Gap of a frustration-free condensate with 4 modes

N bosons with annihilators a, b, c, d have the Hamiltonian H/N, where H = B₁†B₁ + B₂†B₂ + B₃†B₃ + B₄†B₄ + B₅†B₅ and
B₁ = a² − 4c²
B₂ = ac − 2d²
B₃ = ad − 2bc
B₄ = b² − cd
B₅ = b² − d²
Bound the least nonzero level Δ as N → ∞.

All bounds are rounded outwards (lower ones down, upper ones up). The percentage width comes from the printed bounds.

H is a sum of positive terms hᵢⱼ, one for each pair of particles. On monomials in the creation operators it acts by differentiation, and is an integer matrix. Two particles: H = [[2,−8], [−8,32]] on a²,c²; H = [[1,0,0,−4], [0,4,−1,−2], [0,−2,1,0], [−2,−2,0,10]] on ac,b²,cd,d²; H = [[1,−2], [−2,4]] on ad,bc; and H = 0 on any other pair. So a pair term has norm 34.

Upper bounds. A condensate φ on which every B vanishes has zero energy. Move one boson to an eigenvector of the weighted sum of ∇B∇Bᵀ/|φ|². That state is an eigenstate of H/N up to an error of order 1/√N, so each nonzero eigenvalue x is at least Δ. For example, by amplitudes a:b:c:d,
2:1:1:1 has [[18,−2,−32,−2], [−2,12,2,−10], [−32,2,73,−11], [−2,−10,−11,25]]/7, x(49x³ − 896x² + 3724x − 3372) = 0, so Δ ≤ 1.263.

Lower bounds. H² sums products of pair terms that coincide (≥ 0), share one particle (T) or are disjoint (R ≥ 0). If T + tR ≥ κH for n particles and some fixed t, averaging over the n-subsets of N particles gives T + tR(n − 3)/(N − 3) ≥ κH(N − 2)/(n − 2). For large N the left side is at most H², so Δ ≥ κ/(n − 2).

Lower bounds on Δ as n grows. Knabe's version uses only the n-particle gap ε and the pair term's norm, and the other columns are κ/(n − 2):
n | largest matrix | gap ε of H ≥ | Knabe (ε − 34)/(n − 2) | t = 0 | t = 1 | t = 100 | seconds
3 | 20 | 0.05529 | none | fails (≈ −14) | fails (≈ −14) | fails (≈ −14) | 0.01
4 | 35 | 0.1783 | none | fails (≈ −6.6) | fails (≈ −6.3) | fails (≈ −4.4) | 0.02
5 | 56 | 0.3803 | none | fails (≈ −4.1) | fails (≈ −3.4) | 1.00 | 0.03
7 | 120 | 0.9823 | none | fails (≈ −2.1) | fails (≈ −0.93) | 1.231 | 0.05
10 | 286 | 2.27 | none | fails (≈ −0.98) | fails (≈ −0.13) | 1.248 | 0.2

So 1.248 ≤ Δ ≤ 1.263, a width of 1.2% of the upper bound. A worst state (uncertified) at n = 10, t = 100 has mean composition 54:19:13:14%, against 57.1:14.3:14.3:14.3% for the best condensate above.